A particle in a wavy disc with the harmonics 2, 5 and 6

A hard wall follows (ρ cos t, ρ sin t), with ρ = 1 − 0.1 cos 2t + 0.05 cos 5t + 0.05 cos 6t. Bound the lowest eigenvalue λ of the continuum −∇² inside.

Bounds, including those on the sums u and v, are rounded outwards (lower ones down, upper ones up). Percentages come from the printed bounds.

The area is 1.0075π, so Faber–Krahn gives λ ≥ 5.740. In polar coordinates, these two sums solve −∇²ψ = k²ψ exactly, for k = 2.41 and 2.5:

u = J₀(2.41r) − 0.3 J₂(2.41r) cos 2θ + 0.07 J₃(2.41r) cos 3θ + 0.13 J₄(2.41r) cos 4θ + 3.9 J₅(2.41r) cos 5θ + 19 J₆(2.41r) cos 6θ + 23 J₇(2.41r) cos 7θ + 180 J₈(2.41r) cos 8θ
v = J₀(2.5r) − 0.06 J₁(2.5r) cos θ − 0.28 J₂(2.5r) cos 2θ + 0.11 J₃(2.5r) cos 3θ + 0.25 J₄(2.5r) cos 4θ + 3.4 J₅(2.5r) cos 5θ + 14 J₆(2.5r) cos 6θ + 16 J₇(2.5r) cos 7θ + 140 J₈(2.5r) cos 8θ

Along the part of the wall that symmetry doesn't repeat, with each term rounded to three decimals and left out if that gives zero:

t | r | u on the wall | v on the wall
0° | 1.000 | −0.003 − 0.130 + 0.014 + 0.008 + 0.065 + 0.065 + 0.014 + 0.017 = 0.050 | −0.048 − 0.030 − 0.125 + 0.024 + 0.018 + 0.066 + 0.059 + 0.012 + 0.017 = −0.007
15° | 0.926 | 0.092 − 0.104 + 0.008 + 0.003 + 0.012 − 0.002 − 0.005 = 0.004 | 0.047 − 0.031 − 0.101 + 0.014 + 0.007 + 0.012 − 0.002 − 0.005 = −0.059
30° | 0.857 | 0.187 − 0.055 − 0.002 − 0.028 − 0.027 − 0.004 − 0.003 = 0.068 | 0.143 − 0.029 − 0.054 − 0.005 − 0.028 − 0.025 − 0.004 − 0.003 = −0.005
45° | 0.965 | 0.042 − 0.009 − 0.007 − 0.039 + 0.008 + 0.013 = 0.008 | −0.004 − 0.022 − 0.016 − 0.016 − 0.040 + 0.007 + 0.013 = −0.078
60° | 1.125 | −0.147 + 0.071 − 0.018 − 0.006 + 0.054 + 0.125 + 0.015 − 0.021 = 0.073 | −0.190 − 0.012 + 0.067 − 0.030 − 0.014 + 0.056 + 0.113 + 0.013 − 0.021 = −0.018
75° | 1.135 | −0.158 + 0.123 − 0.013 + 0.006 + 0.109 − 0.031 − 0.022 = 0.014 | −0.200 − 0.006 + 0.116 − 0.022 + 0.014 + 0.111 − 0.027 − 0.023 = −0.037
90° | 1.050 | −0.063 + 0.135 + 0.010 − 0.086 + 0.025 = 0.021 | −0.108 + 0.129 + 0.022 − 0.077 + 0.025 = −0.009
105° | 1.038 | −0.050 + 0.116 + 0.011 + 0.005 − 0.074 + 0.017 − 0.011 = 0.014 | −0.095 + 0.007 + 0.111 + 0.018 + 0.010 − 0.076 + 0.015 − 0.012 = −0.022
120° | 1.075 | −0.092 + 0.069 + 0.016 − 0.005 − 0.045 + 0.098 − 0.011 − 0.015 = 0.015 | −0.137 + 0.013 + 0.066 + 0.028 − 0.012 − 0.046 + 0.088 − 0.010 − 0.015 = −0.025
135° | 1.035 | −0.046 + 0.011 − 0.010 + 0.053 − 0.012 + 0.022 = 0.018 | −0.091 + 0.020 + 0.018 − 0.021 + 0.055 − 0.011 + 0.023 = −0.007
150° | 0.943 | 0.070 − 0.061 − 0.003 + 0.043 − 0.047 + 0.008 − 0.005 = 0.005 | 0.024 + 0.027 − 0.059 − 0.008 + 0.044 − 0.043 + 0.007 − 0.006 = −0.014
165° | 0.900 | 0.127 − 0.101 − 0.008 + 0.003 − 0.010 + 0.002 − 0.004 = 0.009 | 0.082 + 0.032 − 0.098 − 0.013 + 0.006 − 0.011 + 0.002 − 0.004 = −0.004
180° | 0.900 | 0.128 − 0.117 − 0.011 + 0.006 − 0.040 + 0.036 − 0.007 + 0.007 = 0.002 | 0.083 + 0.033 − 0.113 − 0.019 + 0.013 − 0.041 + 0.033 − 0.006 + 0.008 = −0.009

A fine grid with a bound on the second derivative proves u ≥ 0.0018 and v ≤ −0.0031 on the whole wall. As v(0) = 1, a nodal domain of v lies inside, so λ ≤ 2.5² = 6.25. If u were negative somewhere inside, that nodal domain would have the level 2.41², and so by Faber–Krahn an area of at least 0.9957π. For r ≤ 0.15, |Jₘ(x)| ≤ (x/2)ᵐ/m! gives u ≥ J₀(0.3615) − 0.005 > 0. The remaining area 0.985π is too small. So u is positive, and by Barta λ ≥ 2.41² = 5.8081. Linear programs for the coefficients, which must leave a margin for the gaps in the grid, give:

highest order | lower | upper | gap/upper | time
0 | 4.35 | 7.89 | 45% | 0.1 s
1 | 4.58 | 7.53 | 39% | 0.2 s
2 | 5.12 | 6.69 | 23% | 0.2 s
4 | 5.20 | 6.60 | 21% | 0.3 s
7 | 5.78 | 6.27 | 7.8% | 0.5 s
11 | 5.91 | 6.13 | 3.6% | 0.7 s
17 | 5.977 | 6.066 | 1.5% | 1.0 s

The best lower bound, 5.977, beats Faber–Krahn by 4.1%.